One qubit and two modes with rotating-wave and tilted coupling

With Pauli matrices X, Y, Z and untruncated oscillators a and b, in units of a's quantum,
H = 0.5Z + a†a + b†b + [(X − iY)a† + h.c.] + (0.6X + 0.3Z)(b + b†).
Bound the ground energy E from below, by sums of squares and by constraints on the ground state's moments.

Bounds are rounded outwards (lower ones down, upper ones up). Gaps and percentages come from the printed numbers, unless stated otherwise.

H is real. A Ritz state with up to 12 quanta gives E ≤ −1.7352355, which is S ≈ 1.24 below the uncoupled level at −0.500. Dropping the squares A†A with A = X − iY + a and A†A with A = 0.6X + 0.3Z + b leaves −2.45 − 1.5Z, so E ≥ −3.9500, a gap of 1.8 S.

Any other squares A†A may be dropped too, if what remains acts on the qubit alone. Letting A combine a, a†, b, b† and qubit operators of the same symmetry gives −2.6990, closing 56% of that gap. Further terms in A, the best pair first, with the runners-up in brackets:
Za and Za†: −1.8823, 93% closed (in their place, the pair with Zb would reach about −2.4608 and that with Xb −2.6173).
iYb and iYb†: −1.8263, 96% closed (in their place, the pair with Xb would reach about −1.8419 and that with iYa −1.8563).
Zb and Zb†: −1.8108, 97% closed (in their place, the pair with iYa would reach about −1.8242 and that with Xa −1.8242).

Pruned and rounded, such a certificate is H = R + Σ Qᵢⱼvᵢ†vⱼ, with Q positive semidefinite and given by its lower triangle:
v = (X, Z, a, a†, b, Za, Za†),
Q = [1.36; 0.18, 0.09; 0.5, 0, 0.25; 0.5, 0, 0.25, 0.25; 0.6, 0.3, 0, 0, 1; −0.5, 0, −0.25, −0.25, 0, 0.25; 0.5, 0, 0.25, 0.25, 0, −0.25, 0.25].
Expanding reproduces H's terms with oscillators, here up to adjoints:
Xa: 0.5 + 0.5 = 1
iYa: 0.5 + 0.5 = 1
Xb: 0.6
Zb: 0.3
a†a: 0.25 + 0.25 + 0.25 + 0.25 = 1
b†b: 1
a²: 0.25 − 0.25 = 0
Za²: 0.25 − 0.25 = 0
Za†a: −2·0.25 + 2·0.25 = 0
What remains is R = −1.95, so E ≥ −1.95. This short version closes 90% of the first gap.

Allowing every A that is linear in the oscillators is the same as minimizing ⟨H⟩ over moments of degree 2 with all ⟨A†A⟩ ≥ 0, and gives −1.8077. An eigenstate also has ⟨[H, O]⟩ = 0, which that optimum violates. Of the most violated cases, these four gain most, with shares from unrounded bounds:
[H, Xb] = −0.6 + 0.3iY − Xb + iYb + 2(Zab − Za†b) + 0.6i(Yb² + Yb†b) has the mean 0.26. Imposed alone, it closes 23% of what is left.
[H, Xa] = −1 − Z − Xa + iYa + 2(Za² − Za†a) + 0.6i(Yab + Yb†a) has the mean 0.38. Imposed alone, it closes 19% of what is left.
[H, iYb] = 0.3X − 0.6Z + Xb − iYb − 2(Zab + Za†b) + 0.6(Xb² + Xb†b) − 1.2(Zb² + Zb†b) has the mean −0.31. Imposed alone, it closes 9.1% of what is left.
[H, iYa] = −1 − Z + Xa − iYa − 2(Za² + Za†a) + 0.6(Xab + Xb†a) − 1.2(Zab + Zb†a) has the mean −0.32. Imposed alone, it closes 5.9% of what is left.
A ground state has ⟨O†[H, O]⟩ ≥ 0 as well, since O cannot lower its energy. The cases that limit the fourth moments are
O = a²: ⟨2Xa†²a − 2iYa†²a + 2a†²a²⟩ ≤ 0.
O = ab: ⟨0.6Xa†b†a + 0.3Za†b†a + Xa†b†b − iYa†b†b + 2a†b†ab⟩ ≤ 0.
O = b²: ⟨1.2Xb†²b + 0.6Zb†²b + 2b†²b²⟩ ≤ 0.

In the table O runs over the products whose commutator fits the degree, and ⟨Oᵢ†[H, Oⱼ]⟩ is a positive matrix.
constraints | moments | lower bound | gap/S | time
degree 2: squares | 32 | −1.8077 | 0.058 | 10 ms
and [H, O] | 32 | −1.7660 | 0.025 | 10 ms
and O†[H, O] | 32 | −1.7660 | 0.025 | 20 ms
degree 4: squares alone | 145 | −1.8077 | 0.058 | 90 ms
and O†[H, O] for O = a², ab, b² | 145 | −1.7447 | 0.0076 | 60 ms
and [H, O] | 145 | −1.7369 | 0.0013 | 80 ms
and O†[H, O] | 145 | −1.7352443 | 7.1e-6 | 0.2 s
Squares of degree 4 alone gain nothing, as their quartic terms cannot cancel. The solver's residuals are bounded with the ground state's ‖aᵏψ‖ ≤ 2ᵏ and ‖bᵏψ‖ ≤ 0.9ᵏ, which follow from taking those powers for O. Maximizing ⟨H⟩ under the last row's constraints gives E ≤ −1.711 with no trial state.

With ⟨H⟩ held below the Ritz bound, the sixth row encloses these moments of the equal mixture of ground states:
moment | first row's optimum (uncertified) | proved
⟨Z⟩ | −0.019 | [−0.07, −0.02]
⟨Xa⟩ | −0.786 | [−0.67, −0.62]
⟨iYa⟩ | −0.314 | [−0.38, −0.33]
⟨Xb⟩ | −0.505 | [−0.43, −0.39]
⟨Zb⟩ | −0.105 | [−0.11, −0.09]
⟨a²⟩ | 0.472 | [0.26, 0.32]
⟨a†a⟩ | 0.788 | [0.58, 0.67]
⟨b†b⟩ | 0.283 | [0.20, 0.23]